A lower bound from overlapping impurity models for a 12-site piece of the triangular lattice in the Hubbard model

The sites, with one orbital each, lie on a triangular grid:

 1   2
   3   4   5   6   7
         8       9
          10  11
        12

The 16 nearest-neighbour bonds are 1–2–…–7, 10–11, 1–3, 2–4, 4–8, 5–8, 6–9, 7–9, 8–10, 9–11 and 10–12. The Hamiltonian is H = −t Σ hᵢⱼ + U Σ nᵢ↑nᵢ↓, where hᵢⱼ = Σσ (c†ᵢσ cⱼσ + h.c.) hops along a bond. Here t = 1 and U = 1, so energies are in units of t.

We bound E₀, the lowest energy of this finite lattice model with 11 electrons, by writing H as small impurity models plus free electrons.

Bounds are rounded outwards (lower ones down, upper ones up). Gaps and their percentages come from the printed numbers.

The one-electron levels are −2.964, −2.345, −1.705, −1.339, −0.184, 0.387, 0.529, 1, 1.168, 1.396, 1.947 and 2.109, so 11 free electrons leave an open shell, with one in the orbital at 0.387. The best determinant found gives −14.136 and a Lanczos vector of spin 1/2 over 731,808 determinants gives E₀ ≤ −14.300. The difference, 0.164, serves as the correlation energy.

Let P be the spin-summed density matrix of free electrons at a temperature τ. For τ = 0.2, the best of seven tried for single sites, the chemical potential is 0.26 and the occupations, each rounded from its full value, are over 1.99 (×4), 1.81, 0.70, 0.42, 0.05, 0.02, 0.01 and under 0.01 (×2). In P, site i is tied to just one other orbital, its bath fᵢ ∝ Σ Pᵢⱼcⱼ over j ≠ i. Since n↑n↓ = 0.5(n − 1)² + 0.5(n − 1), we take from H, for each site, the two-orbital piece 0.5(nᵢ − 1)² − vΣσ(c†ᵢσfᵢσ + h.c.) + a(nᵢ − 1) + b(Σσ f†ᵢσfᵢσ − 1), with fᵢ normalized. What remains has no interaction, and the lowest energies of all the parts add up to a lower bound, although the fᵢ overlap. A piece's lowest energy is taken over all electron numbers. Below, fᵢ is row i of 100P, rounded and without its smallest entries, for the first of the equivalent sites; v, a and b are tuned; and the slack is the piece's mean in the symmetry-averaged trial state less its bound.

sites | fᵢ ∝ | v | a | b | energy ≥ | slack
1 | 51c₂ + 51c₃ − 14c₈ − 11c₅ − 10c₄ + 8c₆ + 8c₁₂ + 6c₁₀ − 3c₉ | 0.23 | −0.09 | −0.21 | −0.2861 | 0.074
2, 3 | 63c₃ + 51c₁ + 39c₄ − 8c₅ − 7c₈ − 6c₆ + 4c₉ − 4c₁₀ + 3c₇ + 3c₁₂ | 0.44 | 0.18 | −0.34 | −0.7496 | 0.020
4 | 48c₈ + 45c₅ + 39c₂ + 39c₃ − 15c₁₂ − 10c₁ − 6c₇ − 4c₆ − 4c₁₀ | 0.25 | −0.05 | −0.24 | −0.3216 | 0.069
5 | 55c₈ + 49c₆ + 45c₄ − 18c₁₁ − 11c₁ − 9c₁₂ − 8c₂ − 8c₃ − 5c₉ − 4c₁₀ | 0.34 | −0.18 | −0.34 | −0.4839 | 0.047
6 | 60c₇ + 49c₅ + 44c₉ − 16c₁₁ − 13c₁₀ + 13c₁₂ + 8c₁ − 6c₂ − 6c₃ − 4c₄ | 0.29 | −0.04 | −0.18 | −0.3884 | 0.047
7 | 60c₆ + 53c₉ + 15c₁₂ − 14c₁₁ − 9c₈ − 6c₄ − 6c₁₀ + 3c₂ + 3c₃ | 0.25 | −0.09 | −0.24 | −0.3251 | 0.066
8 | 55c₅ + 48c₄ + 45c₁₀ − 14c₁ − 13c₉ − 9c₇ + 8c₁₁ − 7c₂ − 7c₃ | 0.31 | −0.09 | −0.32 | −0.4368 | 0.048
9 | 63c₁₁ + 53c₇ + 44c₆ − 19c₁₂ − 13c₈ − 5c₅ + 4c₂ + 4c₃ + 4c₁₀ − 3c₁ | 0.41 | −0.03 | −0.19 | −0.6155 | 0.025
10 | 69c₁₂ + 50c₁₁ + 45c₈ − 13c₆ + 6c₁ − 6c₇ − 4c₂ − 4c₃ − 4c₄ − 4c₅ + 4c₉ | 0.5 | −0.5 | −0.46 | −0.7813 | 0.018
11 | 63c₉ + 50c₁₀ − 23c₁₂ − 18c₅ − 16c₆ − 14c₇ + 8c₈ | 0.26 | −0.15 | 0.07 | −0.3439 | 0.035
12 | 69c₁₀ − 23c₁₁ − 19c₉ − 15c₄ + 15c₇ + 13c₆ − 9c₅ + 8c₁ + 3c₂ + 3c₃ | 0.16 | −0.2 | 0.04 | −0.1740 | 0.044

The 12 pieces add up to at least −5.6558. H's one-body matrix less theirs has eigenvalues e = −1.555, −1.098, −0.294, −0.086, 0.373, 0.374 (three times), 0.798, 1.072, 1.648 and 1.831, and the remainder is Σ e(n − 1) over those orbitals, plus (U/2)(11 − 12) = −0.5. With 11 electrons Σ e(n − 1) is at least −8.758, so E₀ ≥ −0.5 − 8.758 − 5.6558 = −14.9138. The 12 pieces' slacks add up to 0.513, which is 84% of the 0.6138 between this and the upper bound.

With P unrounded, τ sets how far the baths reach. A piece can also be a bond with its baths (orthogonalized to it and each other), any one-body terms and tuned shares of U. Each bound is found and verified in about 0.3 s for sites and 1.6 s for bonds, and gaps are shares of the correlation energy.

τ | neighbours' share of Σ Pᵢⱼ², i ≠ j | E₀ ≥ from 12 sites | gap | E₀ ≥ from 16 bonds | gap
0.1 | 89% | −14.921 | 379% | −14.525 | 137%
0.2 | 91% | −14.904 | 368% | −14.528 | 139%
0.3 | 94% | −14.923 | 380% | −14.531 | 141%
0.5 | 97% | −14.932 | 385% | −14.535 | 143%
0.7 | 98% | −14.978 | 413% | −14.550 | 152%
1 | 99% | −15.041 | 452% | −14.573 | 166%
2 | 99.9% | −15.136 | 510% | −14.611 | 190%

Without baths, the bounds and gaps are −16.518 (1352%) for sites, −15.921 (988%) for bonds, −15.231 (568%) for triples and −14.743 (270%) for connected sets of four. At best, −14.525 ≤ E₀ ≤ −14.300. At other U, the best of those temperatures give:

U | best determinant | E₀ ≤ | τ | E₀ ≥ from sites | gap | τ | E₀ ≥ from bonds | gap
0.5 | −15.4047 | −15.4453 | 0.1 | −15.7169 | 669% | 0.1 | −15.5331 | 216%
2 | −11.683 | −12.306 | 0.5 | −13.578 | 204% | 0.7 | −12.829 | 84%
4 | −7.944 | −9.458 | 1 | −11.844 | 158% | 1 | −10.462 | 66%
8 | −4.920 | −6.713 | 2 | −10.024 | 185% | 2 | −8.155 | 80%